The one-dimensional soft-Coulomb model of [Be–He]³⁺

Three electrons on a continuous line repel by w(r) = 1/√(r² + 0.25), in atomic units. Fixed nuclei of charges 4 and 2 at x = −3 and 3 attract each with v(x) = −4/√((x + 3)² + 0.25) − 2/√((x − 3)² + 0.25). E is the lowest doublet, and E′ the lowest quartet. Nuclear repulsion is not included.

Bounds, including those on v and orbital energies, are rounded outwards (lower ones down, upper ones up). Gaps come from the printed numbers.

Cutting the line at ±9 with Neumann conditions can only lower E, and v ≥ −0.831 outside. With one, two or three electrons out there, their repulsion dropped and the rest bounded as below, the energy is at least −11.046 − 0.831 = −11.877, −6.268 − 2 × 0.831 = −7.930 or −3 × 0.831 = −2.493. So a lower bound for |x| < 9 holds on the whole line, up to −11.877.

At the nuclei, v(−3) = −8 − 2/√36.25 = −8.332 and v(3) = −4/√36.25 − 4 = −4.664. Inside the cuts, orbitals 1 to 8 have energies of at least −6.268, −3.432, −3.352, −2.240, −1.868, −1.581, −1.266, −1.026. Dropping w gives E ≥ −2 × 6.268 − 3.432 = −15.968.

A preliminary trial state gives E ≤ −14.05. Bazley's inequality w ≥ P[P(w + c)⁻¹P]⁻¹P − c holds for any projection P and shift c > 0. If P keeps the orbital products with energy under the cutoff −14.05 + 3c, all others stay at or above −14.05, and a finite matrix gives the bound. Projected singly, the pairs in the orbitals (1,1,2), even or odd under exchange, would trade means for harmonic means:
pair | number | ⟨w⟩ | 1/⟨1/(w + 0.3)⟩ − 0.3
(1,1) even | 1 | 1.518 | 1.413
(1,2) odd | 1.5 | 1.120 − 0.182 ≈ 0.938 | 0.853
(1,2) even | 0.5 | 1.120 + 0.182 ≈ 1.302 | 1.145
First order is about −15.968 + 1.518 + 1.5 × 0.938 + 0.5 × 1.302 ≈ −12.392. The cutoff −13.15 keeps nine doublets and gives −14.136. The best trial state's main configurations in the first eight orbitals have these uncertified weights.
orbitals | energy | in that matrix's lowest state | in the best trial state
(1,1,3) | −2 × 6.268 − 3.352 = −15.888 | 0.9994 | 0.9937
(1,3,4) | −6.268 − 3.352 − 2.240 = −11.860 | left out | 0.0029
(2,2,3) | −2 × 3.432 − 3.352 = −10.216 | left out | 0.0014
(1,1,5) | −2 × 6.268 − 1.868 = −14.404 | 0.0004 | 0.0004
(1,3,8) | −6.268 − 3.352 − 1.026 = −10.646 | left out | 0.0002
(1,3,5) | −6.268 − 3.352 − 1.868 = −11.488 | left out | 0.0002
all others | – | 0.0002 | 0.0012

Rayleigh–Ritz with walls at ±9 gives upper bounds, and gaps are relative to w's effect, 1.91.
c | cutoff | Neumann states | lower | upper | gap | time
0.3 | −13.15 | 9 | −14.14 | −14.03 | 5.8% | 30 ms
1 | −11.05 | 31 | −14.093 | −14.041 | 2.7% | 40 ms
2 | −8.05 | 153 | −14.068 | −14.053 | 0.79% | 70 ms
3 | −5.05 | 503 | −14.0617 | −14.0560 | 0.30% | 0.21 s
So −14.0617 ≤ E ≤ −14.0560. Removing electrons in turn (the least spin is lowest, by Lieb–Mattis) leaves [Be–He]⁴⁺ in [−11.04516, −11.04509], costing 3.01084 to 3.01661, then [Be–He]⁵⁺ in [−6.26768, −6.26767], costing 4.77741 to 4.77749.

The same method encloses the other state.
state | bound without w (inside the cuts) | main orbitals and weight | lower | upper | minus E
lowest quartet | −13.052 | (1,2,3), 99% | −11.79697 | −11.79623 | [2.25903, 2.26547]

Moving the two nuclei gives:
distance | nuclear repulsion | that plus E | E′ − E
5 | 8w(5) = 1.5921 | [−12.6711, −12.6655] | [2.2537, 2.2624]
5.5 | 8w(5.5) = 1.4486 | [−12.7046, −12.6989] | [2.2559, 2.2645]
6 | 8w(6) = 1.32873 | [−12.7330, −12.7272] | [2.25903, 2.26547]
6.5 | 8w(6.5) = 1.2271 | [−12.7573, −12.7515] | [2.2584, 2.2673]
7.5 | 8w(7.5) = 1.0643 | [−12.7966, −12.7907] | [2.2597, 2.2687]
The total falls at each step outwards.